Low levels of the Haken exciton potential, bounded by tangent power laws

In the continuum in three dimensions, H = −½∇² + V(r) in atomic units, with V(r) = −(1 + 0.5(e^(−2r) + e^(−4r)))/r. A level (n,ℓ) has n radial nodes and angular momentum ℓ. Bound (0,0), (0,1), (0,2), (1,1), (2,0), (1,2), (2,1) and (3,0), with errors relative to each level's binding energy.

Bounds are rounded outwards (lower ones down, upper ones up). Errors and gaps come from the printed numbers.

Here V′ = 1/r² + (0.5/r² + 1/r)e^(−2r) + (0.5/r² + 2/r)e^(−4r) is positive, and V″ = −2/r³ − (1 + 2r + 2r²)e^(−2r)/r³ − (1 + 4r + 8r²)e^(−4r)/r³. If V is a convex function of h(r), each tangent c + a h lies below V and bounds every level from below, by min–max. Concavity gives upper bounds. Any contact radius t is valid. The tables round the best t, and give the tangent's a and c, the level in the potential a h, and the bound that results. Errors are measured from the middle of the node count's intervals, in the last table.

For h = −1/r, rV″ + 2V′ = −2e^(−2r) − 8e^(−4r) is negative, so V is concave in h. Then a = 1 + (0.5 + t)e^(−2t) + (0.5 + 2t)e^(−4t) and c = e^(−2t) + 2e^(−4t). The Coulomb levels give E ≤ c − 0.5a²/N², with N = n + ℓ + 1. This is best where t³V′ = t + (0.5t + t²)e^(−2t) + (0.5t + 2t²)e^(−4t) equals N².
level | N | t | a | c | level of a h | upper | error
(0,0) | 1 | 0.71 | 1.40465 | 0.3586 | −0.9865 | −0.627 | 21%
(0,1) | 2 | 4 | 1.0015 | 0.00034 | −0.12538 | −0.1250 | 1.5%
(0,2) | 3 | 9 | 1.00000 | 2×10⁻⁸ | −0.0555556 | −0.055555 | 0.027%
(1,1) | 3 | 9 | 1.0000 | 2×10⁻⁸ | −0.055556 | −0.05555 | 1.1%
(2,0) | 3 | 9 | 1.000 | 2×10⁻⁸ | −0.05556 | −0.0555 | 11%
(1,2) | 4 | 16 | 1.000000 | 1×10⁻¹⁴ | −0.03125000 | −0.0312499 | 0.026%
(2,1) | 4 | 16 | 1.0000 | 1×10⁻¹⁴ | −0.031250 | −0.03124 | 0.89%
(3,0) | 4 | 16 | 1.000 | 1×10⁻¹⁴ | −0.03125 | −0.0312 | 8.7%

For h = −1/r^(3/2), rV″ + 5V′/2 = 0.5/r² + (0.25/r² + 0.5/r − 2)e^(−2r) + (0.25/r² + 1/r − 8)e^(−4r) is positive, so V is convex in h. Then a = 2√t/3 + √t (1 + 2t)e^(−2t)/3 + √t (1 + 4t)e^(−4t)/3 and c = −1/(3t) + (4t − 1)e^(−2t)/(6t) + (8t − 1)e^(−4t)/(6t). By scaling, E ≥ c + 0.5ε(2a)⁴, where ε is a node-count bound for −∇² − 1/r^(3/2).
level | ε | t | a | c | level of a h | lower | error
(0,0) | −0.29863 | 0.43 | 0.71567 | −0.4878 | −0.6267 | −1.115 | 41%
(0,1) | −0.0026538 | 3.4 | 1.2346 | −0.0973 | −0.0493 | −0.147 | 16%
(0,2) | −0.00019705 | 8.1 | 1.8974 | −0.04115 | −0.02043 | −0.0616 | 11%
(1,1) | −0.00043492 | 6.2 | 1.660 | −0.05376 | −0.02642 | −0.0802 | 43%
(2,0) | −0.0014003 | 4.2 | 1.3677 | −0.07922 | −0.03920 | −0.1185 | 89%
(1,2) | −0.000055882 | 12.4 | 2.3476 | −0.02688 | −0.01358 | −0.0405 | 30%
(2,1) | −0.00011355 | 9.8 | 2.087 | −0.03401 | −0.01723 | −0.0513 | 63%
(3,0) | −0.00030303 | 7 | 1.7638 | −0.04762 | −0.02346 | −0.0711 | 108%

From below, V ≥ −2/r gives E ≥ −2/N²: −2.00 for (0,0), −0.500 for (0,1), −0.223 for (0,2), −0.223 for (1,1), −0.223 for (2,0), −0.1250 for (1,2), −0.1250 for (2,1) and −0.1250 for (3,0).

A validated node count gives the true levels. They are shown with the gap between the best bounds above, the uncertified mean radius, and the local power 1 + rV″/V′ there:
level | E between | envelope gap | ⟨r⟩ | power
(0,0) | −0.7902 and −0.7901 | 62% | 1.03 | −1.33
(0,1) | −0.12692 and −0.12691 | 17% | 4.89 | −1.00
(0,2) | −0.0555698 and −0.0555697 | 11% | 10.5 | −1.00
(1,1) | −0.056181 and −0.056180 | 44% | 12.3 | −1.00
(2,0) | −0.06266 and −0.06265 | 101% | 12.0 | −1.00
(1,2) | −0.03125815 and −0.03125814 | 30% | 21.0 | −1.00
(2,1) | −0.031522 and −0.031521 | 64% | 22.8 | −1.00
(3,0) | −0.03416 and −0.03415 | 117% | 22.0 | −1.00

Of the seven steps between these levels in order of energy, the envelopes prove (0,0) < (0,1) and (0,1) < (2,0). Concavity in −1/r itself (Baumgartner–Grosse–Martin) puts (1,1) below (0,2), (2,0) below (1,1), (2,1) below (1,2) and (3,0) below (2,1), in fact by 0.00061, 0.0065, 0.00026 and 0.0026.